Metropolis dynamics of an Ising chain with second-neighbour coupling

Each site of an infinite chain has a spin + or −. A configuration's weight has a factor 1/2 for each pair of equal neighbours, 1/2 for each equal pair at distance 2 and 2 for each + spin. Each site flips at the rate min(1, new weight/old weight). Bound the generator's gap Δ in equilibrium.

All bounds are rounded outwards (lower ones down, upper ones up). The percentage width comes from the printed bounds, as does the percentage after “at least”, which is rounded down.

Minus the generator is H = Σhᵢ, where hᵢ flips site i (the dot), and is a projector times the sum g of its two rates:
context | + → − | − → + | g
++·++ | 1 | 1/8 | 9/8
++·+− ++·−+ +−·++ −+·++ | 1 | 1/2 | 3/2
++·−− +−·+− +−·−+ −+·+− −+·−+ −−·++ | 1/2 | 1 | 3/2
+−·−− −+·−− −−·+− −−·−+ | 1/8 | 1 | 9/8
−−·−− | 1/32 | 1 | 33/32

Path coupling gives Δ ≥ κ if a one-site difference between two copies always heals faster, by κ, than it spreads. It spreads to a neighbour at the difference of that neighbour's two flip rates. The worst contexts, one for each net rate:
context | healing rate | spreading rates at offsets −2,−1,1,2 | net
++−−·+−−+ | 9/8 | 1/2, 1/2, 3/32, 1/2 | −15/32
+++−·−+++ | 3/2 | 1/2, 1/2, 1/2, 1/2 | −1/2
++−+·−−++ | 9/8 | 3/8, 3/8, 1/2, 1/2 | −5/8
++−−·+−+− | 9/8 | 1/2, 1/2, 3/8, 1/2 | −3/4
+−++·++−+ | 9/8 | 1/2, 1/2, 1/2, 1/2 | −7/8
So it fails.

On 2 free sites (in parentheses) between fixed ones, the slowest blocks of H are
++(++,+−,−+,−−)+− (and 5 more with this spectrum): [[16,−8,−8,0], [−4,12,0,−8], [−1,0,5,−4], [0,−4,−8,12]]/8, characteristic polynomial x(32x³ − 180x² + 312x − 165), eigenvalues 0, 1.02, 1.80, 2.80
++(++,+−,−+,−−)−+ (and 2 more with this spectrum): [[4,−2,−2,0], [−1,2,0,−1], [−1,0,2,−1], [0,−2,−2,4]]/2, eigenvalues 0, 1, 2, 3
+−(++,+−,−+,−−)−− (and 1 more with this spectrum): [[20,−4,−16,0], [−32,36,0,−4], [−32,0,33,−1], [0,−32,−32,64]]/32, characteristic polynomial x(2048x³ − 9792x² + 14928x − 7245), eigenvalues 0, 1.05, 1.54, 2.19
−−(++,+−,−+,−−)−−: [[8,−4,−4,0], [−32,33,0,−1], [−32,0,33,−1], [0,−32,−32,64]]/32, characteristic polynomial x(32x − 33)(128x² − 420x + 321), eigenvalues 0, 33/32, (105 − √753)/64, (105 + √753)/64

On 3 free sites, the slowest blocks of H are
++(+++,++−,+−+,+−−,−++,−+−,−−+,−−−)−− (and 1 more with this spectrum): [[80,−16,−32,0,−32,0,0,0], [−32,80,0,−16,0,−32,0,0], [−16,0,52,−4,0,0,−32,0], [0,−32,−32,80,0,0,0,−16], [−4,0,0,0,24,−4,−16,0], [0,−16,0,0,−32,52,0,−4], [0,0,−16,0,−32,0,49,−1], [0,0,0,−32,0,−32,−32,96]]/32, eigenvalues 0, 0.987, 1.07, 1.95, 2.15, …
+−(+++,++−,+−+,+−−,−++,−+−,−−+,−−−)−− (and 1 more with this spectrum): [[64,−16,−16,0,−32,0,0,0], [−32,52,0,−4,0,−16,0,0], [−32,0,52,−4,0,0,−16,0], [0,−32,−32,68,0,0,0,−4], [−16,0,0,0,24,−4,−4,0], [0,−32,0,0,−32,65,0,−1], [0,0,−32,0,−32,0,65,−1], [0,0,0,−32,0,−32,−32,96]]/32, eigenvalues 0, 1.00, 1.09, 1.96, 2.12, …

A short certificate, checked exactly, is M = 0.5{h₁,h₂} + 0.5{h₂,h₃} + {h₁,h₃} + ΣᵢΣ_P aᵢ(P) g(P) Pᵢ ≥ 0, where h = Σg(P) P, with one projector P for each context:
context | g | a₁, a₂, a₃ | g − Σa
++·++ | 9/8 | 0.25, 0.15, 0.23 | 0.495
++·+− | 3/2 | 0.4, 0.1, 0.51 | 0.49
++·−+ | 3/2 | 0.36, 0.08, 0.57 | 0.49
++·−− | 3/2 | 0.59, 0.08, 0.34 | 0.49
+−·++ | 3/2 | 0.57, 0.08, 0.36 | 0.49
+−·+− | 3/2 | 0.42, 0.23, 0.36 | 0.49
+−·−+ | 3/2 | 0.4, 0.2, 0.41 | 0.49
+−·−− | 9/8 | 0.6, −0.2, 0.23 | 0.495
−+·++ | 3/2 | 0.49, 0.1, 0.42 | 0.49
−+·+− | 3/2 | 0.45, 0.12, 0.44 | 0.49
−+·−+ | 3/2 | 0.37, 0.23, 0.41 | 0.49
−+·−− | 9/8 | 0.4, 0.05, 0.18 | 0.495
−−·++ | 3/2 | 0.34, 0.08, 0.59 | 0.49
−−·+− | 9/8 | 0.18, 0.04, 0.41 | 0.495
−−·−+ | 9/8 | 0.2, −0.2, 0.63 | 0.495
−−·−− | 33/32 | 0.4, −0.4, 0.54 | 0.49125
The anticommutators have total weight 1 at each distance up to 2, as in H², and farther terms commute and have products ≥ 0. So the translates of M add up to at most H² − 0.49H, and Δ ≥ 0.49.

The transfer matrix on ++, +−, −+, −− is [[2,4,0,0], [0,0,4,2], [4,2,0,0], [0,0,8,1]]/4. From 16x⁴ − 12x³ − 6x² − 18x − 9 = 0 its top eigenvalue is 1.580, with left vector (1, 0.9746, 1.080, 0.3663) and right (1, 1.080, 0.9746, 1.465). Unrounded, these give P(+++) = 0.087, P(++−) = 0.188, P(+−+) = 0.165, P(+−−) = 0.124, P(−++) = 0.188, P(−+−) = 0.101, P(−−+) = 0.124, P(−−−) = 0.023.

Upper bounds. A test function Σₓe^(ikx)uₓ gives Δ ≤ f/S, its Dirichlet form over its variance, per site. Below, [w] is 1 where the string w occurs and 0 elsewhere. For u = spin at k = π/2, f sums probability × rate × |change|² over one direction of each move that contributes: ++(−→+)++ 0.0696 × 1/8 × 4; ++(−→+)+− 0.0376 × 1/2 × 4; ++(−→+)−+ 0.0678 × 1/2 × 4; ++(−→+)−− 0.0127 × 1 × 4; −+(−→+)++ 0.0376 × 1/2 × 4; −+(−→+)+− 0.0203 × 1 × 4; −+(−→+)− 0.0435 × 1 × 4; −(−→+)− 0.0233 × 1 × 4; +−(−→+)++ 0.0678 × 1/2 × 4; +−(−→+)+− 0.0366 × 1 × 4; −−(−→+)+ 0.0196 × 1 × 4. S is the Fourier sum of the covariances at all distances, and both come from unrounded values. The best few distinct bounds from each length of string, with k the best multiple of π/2 or π/3 for each u:
u | mean | covariance at distance 0, 1, … | k | S | f | Δ ≤
spin | 0.127 | 0.984, −0.172, −0.263 | π/2 | 1.62 | 1.08 | 0.667
[++] | 0.275 | 0.199, 0.0115, −0.0479 | π/2 | 0.3336 | 0.3134 | 0.940
[+−] | 0.289 | 0.206, −0.0836, −0.0257 | 2π/3 | 0.372 | 0.360 | 0.968
[++−] | 0.188 | 0.152, −0.0352, −0.0352 | π/2 | 0.244 | 0.284 | 1.17
[+−+] | 0.165 | 0.138, −0.0272, 0.00581 | 2π/3 | 0.2038 | 0.2303 | 1.14
[−++−] | 0.128 | 0.112, −0.0165, −0.0165, 0.0160 | 2π/3 | 0.178 | 0.196 | 1.11
Optimizing u on 3, 4, 5, 7, 9 sites (4, 8, 16, 64, 256 parameters, 0.6 s) gives Δ ≤ 0.5733, 0.5724, 0.5704, 0.5703, 0.5703 at k = 7π/12.

Lower bounds. Let εₘ be the least nonzero level of m consecutive terms with the worst fixed boundary. Terms more than 2 apart commute, so their products are ≥ 0, and ‖h‖ ≤ 3/2. Squaring the block and adding its translates, as Knabe did, then gives Δ ≥ (mεₘ − 2² × 3/2)/(m − 2), which no length below makes positive. More flexibly, a semidefinite program makes Σᵢⱼhᵢhⱼ/(m − |i − j|) − γΣhᵢ/m + Y⊗1 − 1⊗Y ≥ 0 on the block, where Y acts on the excited states of m − 1 terms, within each class of strings that they connect. Over all translates Y cancels and only distant products are missing, so H² ≥ γH and Δ ≥ γ.
m | largest matrix | εₘ ≥ | that boundary | unknowns in Y | γ | seconds
3 | 8 | 0.9873 | ++…−− | 96 | 0.516 | 0.1
4 | 16 | 0.8021 | +−…−+ | 448 | 0.555 | 0.2
5 | 32 | 0.7813 | −+…+− | 1920 | 0.5655 | 2
6 | 64 | 0.7191 | +−…+− | – | not run | 0.06
7 | 128 | 0.6942 | ++…++ | – | not run | 0.2
8 | 256 | 0.6701 | +−…−+ | – | not run | 0.7

What mattered at m = 5. Each version of that inequality is limited by a worst block state (uncertified), whose products at distance 0, 1, … add up to about the best γ, in units of its energy. With Y = 0 it has 22, 1, 54, 1, 22% of its energy on successive terms, whereas Y forces equal shares.
version | % of its energy in the leading contexts | products by distance | γ
Y = 0 | +−·+−: 16.4, −+·−+: 16.4, ++·−+: 13.1, +−·++: 13.1, the rest: 41.0 | 1.469, −0.051, −0.979, 0.003, 0.003 | 0.445
no products beyond distance 2 | +−·+−: 12, −+·−+: 12, ++·−+: 12, +−·++: 12, the rest: 52 | 1.450, −0.204, −0.697 | 0.548
full | +−·+−: 12, −+·−+: 12, ++·−+: 12, +−·++: 12, the rest: 52 | 1.458, −0.204, −0.694, 0.004, 0.003 | 0.5655

So 0.5655 ≤ Δ ≤ 0.5703, a width of 0.84% of the upper bound. The level ε₈ exceeds Δ by at least 17%.